Anticommuting sets for the transverse-field Ising model on a strip of three triangles

Each site has a spin ½ with Pauli matrices X, Y, Z, and a string is a product of these. Enclose the lowest eigenvalue E₀ of
  (a) H = −Z₁Z₂ − Z₁Z₃ − Z₂Z₃ − Z₂Z₄ − Z₃Z₄ − Z₃Z₅ − Z₄Z₅ − X₁ − X₂ − X₃ − X₄ − X₅
  (b) H = −2Z₁Z₂ − 2Z₁Z₃ − 2Z₂Z₃ − 2Z₂Z₄ − 2Z₃Z₄ − 2Z₃Z₅ − 2Z₄Z₅ − 5X₁ − 2X₂ − X₃ − 2X₄ − 5X₅

Bounds are rounded outwards (lower ones down, upper ones up). Percentages come from the rounded numbers as printed.

(a) Giving each term its own lowest eigenvalue, E₀ ≥ −12. These terms anticommute:
  Z₁Z₂ with X₁, X₂
  Z₁Z₃ with X₁, X₃
  Z₂Z₃ with X₂, X₃
  Z₂Z₄ with X₂, X₄
  Z₃Z₄ with X₃, X₄
  Z₃Z₅ with X₃, X₅
  Z₄Z₅ with X₄, X₅
A sum Σ aP of mutually anticommuting strings squares to Σ a², so it is at least −√(Σ a²). Splitting the terms into such groups,
  −X₁ − Z₁Z₂ ≥ −√(1 + 1) = −√2
  −X₂ − Z₂Z₃ ≥ −√(1 + 1) = −√2
  −X₃ − Z₁Z₃ ≥ −√(1 + 1) = −√2
  −X₄ − Z₂Z₄ ≥ −√(1 + 1) = −√2
  −X₅ − Z₃Z₅ ≥ −√(1 + 1) = −√2
  −Z₃Z₄ − Z₄Z₅ ≥ −2 (term by term)
and E₀ ≥ −2 − 5√2 ≥ −9.0711.

Putting a = ⟨P⟩ gives Σ⟨P⟩² ≤ 1 on any such set. These inequalities can be added with weights, even where the sets overlap. The weighted sets
  3 × {Z₁Z₂, X₁}
  1 × {Z₁Z₃, X₁}
  2 × {Z₁Z₃, X₃}
  3 × {Z₂Z₃, X₂}
  1 × {Z₂Z₄, X₂}
  2 × {Z₂Z₄, X₄}
  2 × {Z₃Z₄, X₃}
  1 × {Z₃Z₄, X₄}
  3 × {Z₃Z₅, X₅}
  2 × {Z₄Z₅, X₄}
  1 × {Z₄Z₅, X₅}
add up to 3⟨Z₁Z₂⟩² + 3⟨Z₁Z₃⟩² + 3⟨Z₂Z₃⟩² + 3⟨Z₂Z₄⟩² + 3⟨Z₃Z₄⟩² + 3⟨Z₃Z₅⟩² + 3⟨Z₄Z₅⟩² + 4⟨X₁⟩² + 4⟨X₂⟩² + 4⟨X₃⟩² + 5⟨X₄⟩² + 4⟨X₅⟩² ≤ 21. By Cauchy–Schwarz, with each squared coupling divided by its coefficient in that sum,
  ⟨H⟩² ≤ 21·(1/3 + 1/3 + 1/3 + 1/3 + 1/3 + 1/3 + 1/3 + 1/4 + 1/4 + 1/4 + 1/5 + 1/4) = 371/5,
so E₀ ≥ −8.6140.

For an upper bound, take these blocks side by side (unnormalized, with Z = 1 on ↑):
  4|↑⟩ + |↓⟩ on site 1, with ⟨X₁⟩ = 8/17, ⟨Z₁⟩ = 15/17
  5|↑⟩ + |↓⟩ on site 2, with ⟨X₂⟩ = 5/13, ⟨Z₂⟩ = 12/13
  7|↑⟩ + |↓⟩ on site 3, with ⟨X₃⟩ = 7/25, ⟨Z₃⟩ = 24/25
  5|↑⟩ + |↓⟩ on site 4, with ⟨X₄⟩ = 5/13, ⟨Z₄⟩ = 12/13
  4|↑⟩ + |↓⟩ on site 5, with ⟨X₅⟩ = 8/17, ⟨Z₅⟩ = 15/17
A term's mean is the product of its parts' means in the blocks. This gives ⟨H⟩ = −(15/17)·(12/13) − (15/17)·(24/25) − (12/13)·(24/25) − (12/13)·(12/13) − (24/25)·(12/13) − (24/25)·(15/17) − (12/13)·(15/17) − 8/17 − 5/13 − 7/25 − 5/13 − 8/17 ≤ −7.9378.

Hence −8.6140 ≤ E₀ ≤ −7.9378, a gap of 8.5% of the trial energy's depth below the spectrum's mean (at 0). Numerically (uncertified) E₀ ≈ −8.0106, so the lower bound has 89% of the slack. In the numerical ground state the sets have Σ⟨P⟩² ≈ 0.92, 0.94, 0.78, 0.92, 0.88, 0.88, 0.87, 0.92, 0.94, 0.81, 0.92. Equality in the bound would need, among other things, ⟨X₃⟩ ≈ 0.61, ⟨X₂⟩ ≈ 0.61 and ⟨X₁⟩ ≈ 0.61, where that state has 0.32, 0.39 and 0.51.

(b) Term by term, E₀ ≥ −29. Grouping the terms,
  −5X₁ − 2Z₁Z₂ ≥ −√(25 + 4) = −√29
  −2X₂ − 2Z₂Z₃ ≥ −√(4 + 4) = −2√2
  −X₃ − 2Z₁Z₃ ≥ −√(1 + 4) = −√5
  −2X₄ − 2Z₂Z₄ ≥ −√(4 + 4) = −2√2
  −5X₅ − 2Z₃Z₅ ≥ −√(25 + 4) = −√29
  −2Z₃Z₄ − 2Z₄Z₅ ≥ −4 (term by term)
and E₀ ≥ −4 − 4√2 − √5 − 2√29 ≥ −22.6633.

The weighted sets
  5 × {Z₁Z₂, X₁}
  5 × {Z₁Z₃, X₁}
  4 × {Z₂Z₃, X₂}
  1 × {Z₂Z₄, X₂}
  3 × {Z₂Z₄, X₄}
  2 × {Z₃Z₄, X₃}
  2 × {Z₃Z₄, X₄}
  5 × {Z₃Z₅, X₅}
  5 × {Z₄Z₅, X₅}
add up to 5⟨Z₁Z₂⟩² + 5⟨Z₁Z₃⟩² + 4⟨Z₂Z₃⟩² + 4⟨Z₂Z₄⟩² + 4⟨Z₃Z₄⟩² + 5⟨Z₃Z₅⟩² + 5⟨Z₄Z₅⟩² + 10⟨X₁⟩² + 5⟨X₂⟩² + 2⟨X₃⟩² + 5⟨X₄⟩² + 10⟨X₅⟩² ≤ 32. By Cauchy–Schwarz,
  ⟨H⟩² ≤ 32·(4/5 + 4/5 + 4/4 + 4/4 + 4/4 + 4/5 + 4/5 + 25/10 + 4/5 + 1/2 + 4/5 + 25/10) = 2128/5,
so E₀ ≥ −20.6301.

For an upper bound, take these blocks side by side:
  2|↑↑⟩ + |↓↑⟩ on sites 1 and 3, with ⟨X₁⟩ = 4/5, ⟨Z₁⟩ = ⟨Z₁Z₃⟩ = 3/5, ⟨X₃⟩ = 0, ⟨Z₃⟩ = 1
  5|↑⟩ + |↓⟩ on site 2, with ⟨X₂⟩ = 5/13, ⟨Z₂⟩ = 12/13
  6|↑↑⟩ + 3|↑↓⟩ + |↓↑⟩ + |↓↓⟩ on sites 4 and 5, with ⟨X₄⟩ = 18/47, ⟨Z₄⟩ = 43/47, ⟨X₅⟩ = 38/47, ⟨Z₅⟩ = ⟨Z₄Z₅⟩ = 27/47
This gives ⟨H⟩ = −2·(3/5)·(12/13) − 2·(3/5) − 2·(12/13) − 2·(12/13)·(43/47) − 2·(43/47) − 2·(27/47) − 2·(27/47) − 5·(4/5) − 2·(5/13) − 2·(18/47) − 5·(38/47) ≤ −19.5482.

Hence −20.6301 ≤ E₀ ≤ −19.5482, a gap of 5.5% of the trial energy's depth below the spectrum's mean (at 0). Numerically E₀ ≈ −19.8375, so the lower bound has 73% of the slack. In the ground state the sets have Σ⟨P⟩² ≈ 0.96, 0.98, 0.96, 0.87, 0.87, 0.86, 0.96, 0.98, 0.96. Equality in the bound would need, among other things, ⟨X₃⟩ ≈ 0.78, ⟨X₂⟩ ≈ 0.62 and ⟨X₄⟩ ≈ 0.62, where that state has 0.32, 0.45 and 0.45.